Closed-form bounds for circumpyrene in the Hubbard model

The molecule is C₄₂H₁₆, with the SMILES c1cc2cc3ccc4cc5ccc6ccc7cc8ccc9cc%10ccc1c1c2c2c3c4c3c5c6c7c4c8c9c(c%101)c2c34. Its 42 carbons, numbered in that order, have one π orbital each, and the 55 bonds are 1–2–…–40, 41–42, 1–26, 3–28, 5–30, 8–31, 10–33, 13–34, 16–35, 18–37, 21–38, 23–40, 27–40, 29–41, 32–42, 36–42 and 39–41. The Hamiltonian is H = −t Σ hᵢⱼ + U Σ nᵢ↑nᵢ↓, where hᵢⱼ = Σσ (c†ᵢσ cⱼσ + h.c.) hops along a bond. Here t = 1 and U = 2, so energies are in units of t.

We bracket E₀, the lowest energy of this finite lattice model with 42 π electrons, from the bond graph and its spectrum. Working figures are rounded, while bounds come from interval arithmetic.

Bounds are rounded outwards (lower ones down, upper ones up), and working figures to the nearest. Gaps and percentages come from the printed bounds.

The graph is bipartite, with the 21 atoms 1, 3, 5, 7, 9, 11, 13, 15, 17, 19, 21, 23, 25, 27, 29, 31, 33, 35, 37, 39 and 42 on one sublattice and 21 on the other, so by Lieb's theorem the ground state has spin 0. Its adjacency matrix A has no zero eigenvalues, and the eigenvalues are ±x, with x = 2.79725, 2.53933, 2.46395, 2.21103, 2.11014, 1.98752, 1.79782, 1.75793, 1.55446, 1.46196, 1.38079, 1.33702, 1.17231, 1.08654, 1.08046, 1, 0.84751, 0.79100, 0.60083, 0.54197 and 0.27068. Dropping the repulsion gives E₀ ≥ −2Σx ≥ −61.582.

Langer and Mattis's bound splits H − 21 by spin, into two copies of Tσ + 0.5Σsᵢ(nᵢσ − ½), where Tσ is one spin's hopping and sᵢ = 2nᵢ,−σ − 1 = ±1 is conserved. With s the diagonal matrix of those signs, each is at least −½tr√(A² + 0.25 − 0.5(As + sA)). Changing sign on one sublattice reverses only the last term, so by concavity it can be dropped:
E₀ ≥ 21 − tr√(A² + 0.25) ≈ 21 − 2(2.84159 + 2.58809 + 2.51417 + 2.26686 + 2.16857 + 2.04945 + 1.86605 + 1.82765 + 1.63289 + 1.54510 + 1.46853 + 1.42745 + 1.27448 + 1.19606 + 1.19054 + 1.11803 + 0.98401 + 0.93578 + 0.78166 + 0.73738 + 0.56857) = −44.96582, and the certified bound is E₀ ≥ −44.966.

Counting closed walks avoids the eigenvalues. From tr A² = 110, Jensen's inequality gives E₀ ≥ 21 − 42√(55/21 + 0.25) ≥ −50.141. The graph has 55 bonds, 94 two-bond paths, 162 three-bond paths, 26 three-armed stars and 14 6-cycles, so tr A⁴ = 2×55 + 4×94 = 486 and tr A⁶ = 2×55 + 12×94 + 6×162 + 12×26 + 12×14 = 2690. The Gauss rule with these moments of y = x² has nodes at the roots of 1039y² − 7440y + 7463, 1.2063 and 5.9544, with weights 29.5034 and 12.4966. It can only overestimate √(y + 0.25), whose fourth derivative is negative, so E₀ ≥ −45.732, which recovers 85% of the 5.175 that Jensen lost.

From above, the free determinant has double occupancy 1/4 on each atom, so E₀ ≤ 21 − 2Σx ≤ −40.581.

The free determinant Φ can also be mixed with Σ(nᵢ↑ − ½)(nᵢ↓ − ½)Φ. Φ's bond orders pᵢⱼ = (sign A)ᵢⱼ are 0.749 (1–2), 0.535 (1–26), 0.524 (2–3), 0.583 (3–4), 0.515 (3–28), 0.624 (4–5), 0.495 (5–6), 0.500 (5–30), 0.781 (6–7), 0.536 (13–34), 0.523 (27–28), 0.535 (28–29), 0.534 (29–30), 0.511 (29–41), 0.540 (30–31) and 0.552 (41–42) up to symmetry. Before rounding, they have Σp⁴ = 6.248 over all pairs and Σp³ = 10.249 over bonds. By Wick's theorem the new state has norm² v = (42 + 2×6.248)/16 = 3.406, and lies (61.581 + 2×10.249)/(4v) = 6.025 above Φ. This two-state mixture has about −40.581 + 3.0125 − √(3.0125² + 4v), and gives E₀ ≤ −42.332.

With the two-state mixture, −44.966 ≤ E₀ ≤ −42.332, a gap of 6.2% of that state's binding energy from separate atoms. Redoing the closed-form constructions at other U gives:

U | E₀ ≥ | ≤ free determinant | ≤ two-state mixture | gap to the best of these
0.25 | −59.034 | −58.956 | −58.991 | 0.073%
0.5 | −56.638 | −56.331 | −56.469 | 0.30%
1 | −52.269 | −51.081 | −51.601 | 1.3%
3 | −39.167 | −30.081 | −33.371 | 17%
4 | −34.499 | −19.581 | −24.541 | 41%